A moment bootstrap for the Hubbard model with exchange on the ladder with decorated rungs at n = 7/9

Spin-½ electrons move on an infinite one-dimensional lattice with sites A, B and C in each cell. Each cell's bonds, with the far end's cell offset in brackets, are of two types:
  α (legs): A–A(1), C–C(1)
  β (rungs): A–B, B–C
Coordination numbers are 3 for A and C, and 2 for B.

  H = Σ_bonds [−t T_ij + J S_i·S_j] + Σ_sites U d_i,

with T_ij = Σ_σ (c†_iσ c_jσ + h.c.), n_i = n_i↑ + n_i↓, d_i = n_i↑ n_i↓ and S_i the spin at i. Here t = 1, J = 2 and U = 8. There are n = 7/9 electrons per site, or 7/3 per cell, and e is the ground-state energy per site. Which families of operators raise the lower bound on e most?

Bounds on e are rounded outwards (lower ones down, upper ones up). Gaps and percentages come from the rounded bounds.

For any operators O_a, the matrix ⟨O_a† O_b⟩ is positive semidefinite. The expectation values (moments) of a ground state averaged over the symmetries of H obey this. So the least energy of all symmetric moments that do, and that have the given density, is a lower bound, which a sum of squares certifies. Sites are named by position, so B1 is site B of cell 1. The equations of motion
  [c↑(A1), H] = −[c↑(A0) + c↑(B1) + c↑(A2)] + 8 n↓(A1) c↑(A1) + ([S(A0) + S(B1) + S(A2)]·σ c(A1))↑,
  [c↑(B0), H] = −[c↑(A0) + c↑(C0)] + 8 n↓(B0) c↑(B0) + ([S(A0) + S(C0)]·σ c(B0))↑
suggest which O to try, with σ the Pauli matrices.

Positive density matrices on single bonds, kept throughout, give e ≥ −2.3656. At that optimum the amplitudes g = ⟨c†_i↑ c_j↑⟩ around site A have Σg² = 2 × 0.289² + 0.241² ≈ 0.225, within Pauli's limit ⟨n↑⟩(1 − ⟨n↑⟩) = 0.400 × 0.600 ≈ 0.240. Operators are taken from windows: those of radius 0 to 3, counted in bonds, around the site A0 hold 1, 4, 9 and 15 sites. Taking as O every c_i and c†_i in the largest window gives −2.3621. That optimum has Σg² = 2 × 0.272² + 0.229² ≈ 0.200. The site is empty, spin up, spin down or doubly occupied with probabilities 0.257, 0.3445, 0.3445 and 0.054, for which Cauchy–Schwarz allows 0.3445(√0.257 + √0.054)² ≈ 0.188, so no state has these moments. Adding b_iσ = (2n_i,−σ − 1)c_iσ gives −2.0112. With windows of radius 0, 1, 2 and 3 this bound is −2.3656, −2.0906, −2.0244 and −2.0112.

Upper bounds come from trial states. Uncorrelated sites, filled at random so as to minimize just the on-site terms, have energy 0. A Hartree–Fock state in a tripled cell (local spins up to 0.46, a net spin of 0.06 per site, densities that differ by up to 0.37 on equivalent sites) gives e ≤ −0.8448. Matrix-product states of bond dimension 16, 40 and 100 give e ≤ −1.1640, −1.2213 and −1.2432. A gap is the distance from a lower bound to −1.2432, relative to the energy 1.2432 gained over the uncorrelated sites.

Each round now tries every remaining family and keeps the best. One-site operators fill the window of radius 3, and the others that of radius 2, which has 8 bonds. Here a pair i, j is a bond; a triple i, j, k is any three connected sites; l is two bonds from i; ñ_i = n_i − 1. Adjoints and all spin components are included. The 3-site ρ is the density matrix of the sites A0 B0 C0, A0 B0 A1 and A0 A1 A2. A ground state also has ⟨[H, O]⟩ = 0, which is tried for number-conserving O of low degree whose equation needs no new moments. Trials above a size limit were skipped. Each entry is the rise of the rounded lower bound, in percent of the distance 0.7680 from −2.0112 to the upper bound, and 0 stands for anything under 0.05.
family | new moments at first | round 1 | round 2 | round 3 | round 4 | round 5
{n_i, n_i², S_i, c†_i c_j} | 192 | 24.0 | 0 | 0 | 0 | 0.1
{c_i c_i, c_i c_j} | 65 | 0 | 0 | 0 | 0 | 0
ñ_i c_j | 131 | 4.6 | 2.7 | 1.0 | 1.6 | 1.5
S_i c_j | 162 | 64.6 | kept | kept | kept | kept
c†_i c_j c_j | 130 | 0.6 | 2.2 | 1.6 | 1.7 | kept
S_i S_j | 33 | 31.3 | 0 | 0 | 0 | 0
ñ_i ñ_j | 15 | 0 | 0 | 0 | 0 | 0
c†_i c_j c_k | 878 | 8.0 | 6.2 | 2.2 | not tried | not tried
ñ_i ñ_j c_k | 547 | 0 | 0 | 0.1 | not tried | not tried
c_i c_l | 61 | 0 | 0 | 0 | 0 | 0
S_i c_l | 302 | 0.6 | 7.1 | 2.7 | kept | kept
3-site ρ | 168 | 43.9 | 7.8 | kept | kept | kept
⟨[H, O]⟩ = 0 | 0 | no equations | 0.2 | 0.2 | 0.2 | 0.1
Once S_i c_j is in, the gain from S_i c_l grows from 0.6% to 7.1%. Once S_i c_j is in, the gain from c†_i c_j c_j grows from 0.6% to 2.2%. Most of what 3-site ρ offered in round 1 is also supplied by S_i c_j. Most of what S_i S_j offered in round 1 is also supplied by S_i c_j.

In the ladder each row adds to those above it. The last columns are some uncertified means at one optimum. Sums and limits use their unrounded values.
added | moments | largest matrix | seconds for this solve alone | lower bound | gap | d_i on A and C | T_ij on α | S_i·S_j on α | T_ij on β | S_i·S_j on β | Σg² | its Cauchy–Schwarz limit
bonds only | 22 | 4 | <0.1 | −2.3656 | 90% | 0.061 | 1.155 | −0.508 | 0.962 | −0.508 | 0.225 | 0.195
c_i | 41 | 15 | <0.1 | −2.3621 | 90% | 0.054 | 1.088 | −0.517 | 0.917 | −0.517 | 0.200 | 0.188
b_i | 84 | 30 | <0.1 | −2.0112 | 62% | 0.030 | 0.605 | −0.568 | 0.728 | −0.424 | 0.079 | 0.152
S_i c_j | 246 | 46 | 0.1 | −1.5150 | 22% | 0.018 | 0.635 | −0.253 | 0.769 | −0.276 | 0.087 | 0.139
3-site ρ | 386 | 46 | 0.3 | −1.4552 | 17% | 0.018 | 0.643 | −0.226 | 0.753 | −0.269 | 0.087 | 0.141
S_i c_l | 823 | 70 | 1 | −1.4346 | 15% | 0.018 | 0.631 | −0.220 | 0.733 | −0.273 | 0.083 | 0.143
c†_i c_j c_j | 1060 | 86 | 2 | −1.4217 | 14% | 0.019 | 0.626 | −0.216 | 0.741 | −0.270 | 0.083 | 0.144
ñ_i c_j | 1357 | 102 | 3 | −1.4105 | 13% | 0.020 | 0.622 | −0.216 | 0.740 | −0.267 | 0.082 | 0.144
A spin with three neighbours has Σ_j S_i·S_j ≥ −1.25. In the row 'b_i', site A holds a spin with probability 0.757, which allows −0.946, yet the sum is −1.560. The later rows respect this to 0.01 at that site.

From the bound −1.4105 after round 5, leaving out S_i c_j costs 0.1615; c_i costs 0.1143; b_i costs 0.0400; S_i c_l costs 0.0205; c†_i c_j c_j costs 0.0119; ñ_i c_j costs 0.0112; 3-site ρ costs 0.0081.

The gap 0.1673 of the best bound splits among the terms of H by the difference of their uncertified means:
term | coefficient per site | mean in the bound | in the best trial state | part of the gap
d_i on A and C | 16/3 | 0.01970 | 0.02142 | 0.0092
d_i on B | 8/3 | 0.01350 | 0.01490 | 0.0037
T_ij on α bonds | −2/3 | 0.62157 | 0.59831 | 0.0155
S_i·S_j on α bonds | 4/3 | −0.21596 | −0.17246 | 0.0580
T_ij on β bonds | −2/3 | 0.73973 | 0.67041 | 0.0462
S_i·S_j on β bonds | 4/3 | −0.26704 | −0.24108 | 0.0346
These approximate parts add up to 0.1672.

Result: −1.4105 ≤ e ≤ −1.2432, a gap of 13%. The best mean-field energy found, −0.8448, is too high by 0.3984 to 0.5657.